Levels of a harmonic trap with a Gaussian plug in two dimensions, bounded by its classical partition function

In the continuum in two dimensions, H = −½∇² + V(r) (ħ = 1, unit mass), with V(r) = r²/2 + e^(−2r²). Bound the lowest level E for |m| = 0, 1, 2, 3, 5, 7 and 8, from integrals of the Boltzmann factor e^(−tV). Errors, in brackets, are relative to the kinetic energy.

Bounds are rounded outwards (lower ones down, upper ones up). Errors come from the printed numbers, unless stated otherwise.

Dividing out r^|m| makes each of these levels a ground state in D = 2 + 2|m| dimensions. There the classical partition function is Z = cJ/(0.5t)^(D/2), with J = ∫r^(D−1) e^(−tV) dr and c = 2^(1−D)/Γ(D/2). Golden–Thompson gives e^(−tE) ≤ Z for every t (Symanzik's bound). One can instead bound the kinetic energy by the density's entropy (log-Sobolev), and then use Gibbs' variational principle. That raises the bound to E ≥ (D ln(e/2) − ln Z)/t, which is exact for an oscillator. For comparison, Hardy's inequality gives E ≥ min[V + 0.125(D − 2)²/r²]. From above, ψ = e^(−tV/2) has the energy ⟨V⟩ + 0.125t²⟨V′²⟩, where V′ = r − 4r e^(−2r²). Integrals are enclosed in interval arithmetic, and errors are measured from the middle of a validated node count's interval.

For m = 0, D = 2, c = 1/2 and 1.3010 < E < 1.3011, with a kinetic energy near 0.413.
- Symanzik, at t = 3.4: J ≈ 0.09591 and ln Z ≈ −3.568, so E ≥ 1.049 (61%).
- Log-Sobolev, at t = 2.4: J ≈ 0.21180, so tE is at least about 0.6137 + 2.4276, and E ≥ 1.267 (8.2%). Numerically, Gibbs' step causes 79% of the unrounded error.
- The trial state, at t = 1.7: ⟨V⟩ ≈ 0.9566 and ⟨V′²⟩ ≈ 1.19793, so E ≤ 1.390 (22%).

The log-Sobolev bound in the other sectors:
|m| | c | t | J | ln Z | lower
1 | 1/8 | 2.1 | 0.37218 | −3.1654 | 2.091 (1.3%)
2 | 1/64 | 2.04 | 0.881417 | −4.34452 | 3.0321 (0.22%)
3 | 1/768 | 2.01 | 2.875026 | −5.607678 | 4.01119 (0.043%)
5 | 1/245760 | 2 | 59.842458 | −8.3203953 | 6.001314 (0.0016%)
7 | 1/165150720 | 2 | 2519.24418 | −11.09065486 | 8.0001499 (0.000056%)
8 | 1/5284823040 | 2 | 20157.97154 | −12.476749873 | 9.00005031 (9.9×10⁻⁶%)

The other two lower bounds, the trial state's upper bound, and the true level with its uncertified kinetic energy:
|m| | Hardy | Symanzik | trial state | E between | ⟨T⟩
1 | 1.106 (107%) | 1.601 (54%) | 2.150 (5.0%) | 2.1030 and 2.1031 | 0.936
2 | 2.01 (70%) | 2.26 (53%) | 3.053 (1.2%) | 3.03539 and 3.03540 | 1.47
3 | 3.00 (51%) | 2.96 (53%) | 4.0175 (0.28%) | 4.012041 and 4.012042 | 1.98
5 | 5.00 (33%) | 4.41 (53%) | 6.00178 (0.014%) | 6.0013623 and 6.0013624 | 3.00
7 | 7.00 (25%) | 5.88 (53%) | 8.000178 (0.00065%) | 8.00015213 and 8.00015214 | 4.00
8 | 8.00 (22%) | 6.62 (53%) | 9.0000568 (0.00013%) | 9.00005075 and 9.00005076 | 4.50

Hardy beats Symanzik for |m| = 3, 5, 7 and 8, but never beats log-Sobolev here.